A one-dimensional complex A₄B with contact forces

The real line holds four bosons A of mass 4 and charge −1 and one particle B of mass 5 and charge 4. H = Σpᵢ²/2mᵢ + Σgᵢⱼδ(xᵢ − xⱼ) over ten pairs (ħ = 1), with the charges' products g(AA) = 1 and g(AB) = −4. Is A₄B stable, and where is the bottom E of its spectrum?

Decimal bounds, including those on the margin of stability, are rounded outwards (lower ones down, upper ones up). Percentages come from the printed bounds.

A pair of reduced mass μ has the cusp exp(−κ|x|), with κ = −μg: κ(AA) = −1 × 2 = −2 and κ(AB) = 4 × 20/9 = 80/9. So AB is bound at −½ × 80/9 × 4 = −160/9.

Hall–Post: the internal kinetic energy is the sum of the pairs' relative ones with weights (mᵢ + mⱼ)/21, and each weight divides that pair's energy. Dropping the AA repulsion leaves E ≥ −4 × (160/9)/(3/7) = −4480/27 ≥ −165.9260.

Barta: E is at least the least Hψ/ψ of any positive ψ. The product ψ of the ten cusps cancels every δ, and decays in each gap at the rate a = Σκ of the pairs spanning it. With vᵢ = −∂ᵢ ln ψ/mᵢ, the three orderings up to reflection have
ordering | a | v | Hψ/ψ = −Σ½mv² | probability
AAAAB | 26/9, 88/9, 62/3, 320/9 | −13/18, −31/18, −49/18, −67/18, 64/9 | −169/162 − 961/162 − 2401/162 − 4489/162 − 10240/81 = −4750/27 | 0.0380
AAABA | 26/9, 88/9, 62/3, 26/9 | −13/18, −31/18, −49/18, 32/9, 13/18 | −169/162 − 961/162 − 2401/162 − 2560/81 − 169/162 = −490/9 | 0.4677
AABAA | 26/9, 88/9, 88/9, 26/9 | −13/18, −31/18, 0, 31/18, 13/18 | −169/162 − 961/162 − 961/162 − 169/162 = −1130/81 | 0.4943
The least value, in AAAAB, proves E ≥ −4750/27 ≥ −175.9260. The probabilities go as 1/Πa, halved for AABAA with no separate mirror image, and averaging with their unrounded values gives E ≤ −24950/639 ≤ −39.0453.

The v need not be a gradient. Squaring ∂ᵢ + mᵢvᵢ proves E ≥ −max Σ½mv² whenever the separation speeds of two neighbours, before and after their exchange, add up to at least −2g: −2 for AA and 8 for AB. The optimum rounds to this, with v reversed and negated in mirror images.
ordering | v | Σ½mv²
AAAAB | 0, −0.63, −1.63, −2.63, 3.92 | 58.3574
AAABA | −0.93, −1.93, −2.93, 1.92, 3.37 | 58.2792
AABAA | −2.15, −3.15, 0, 3.15, 2.15 | 58.18
In AAABA, for instance, AA has 2 × (−1) = −2, AB has 4.85 + 3.15 = 8 with AABAA and BA has 1.45 + 6.55 = 8 with AAAAB. Hence E ≥ −58.3574.

For an upper bound, let the rate in a gap depend freely on the two groups that it separates: a = 7.1 for A–A₃B, 27.5 for B–A₄, 14.9 for A₂–A₂B and 21.8 for AB–A₃.
ordering | probability, rounded to sum to 1 | v | Σ½mv² | contacts Σga
AAAAB | 0.1297 | −1.775, −1.95, −1.725, −1.425, 5.5 | 99.54 | 7.1 + 14.9 + 21.8 − 110 = −66.2
AAABA | 0.5026 | −1.775, −1.95, −1.725, 2.94, 1.775 | 47.77 | 7.1 + 14.9 − 87.2 − 28.4 = −93.6
AABAA | 0.3677 | −1.775, −1.95, 0, 1.95, 1.775 | 27.81 | 7.1 − 59.6 − 59.6 + 7.1 = −105
The unrounded entries give E ≤ −47.0866, and sums of 3, 8 and 24 such functions, with identical particles told apart and then symmetrized, give −49.1891, −50.0066 and −50.1910 (11 s).

Against E ≤ −50.1910, relative gaps are 231% for Hall–Post, 251% for Barta and 16% for the unrounded v, whose bound is −58.2791 (10 ms). Dropping the AA repulsion lowers that to −80.326. Uncertified, the optimum's multipliers (and the trial state) give probability 0.447 (0.493) to AAABA, 0.244 (0.324) to AABAA and 0.309 (0.183) to AAAAB, while ⟨δ⟩ is 2.42 (3.40) for AA and 8.19 (7.53) for AB.

The same bound on the fragments gives thresholds of at least −47.0296 for A + A₃B, at least −33.5866 for A₂ + A₂B, −160/9 for AB + A₃ and 0 for B + A₄. So A₄B is stable, by at least 3.1614, or about 6.3% of |E|.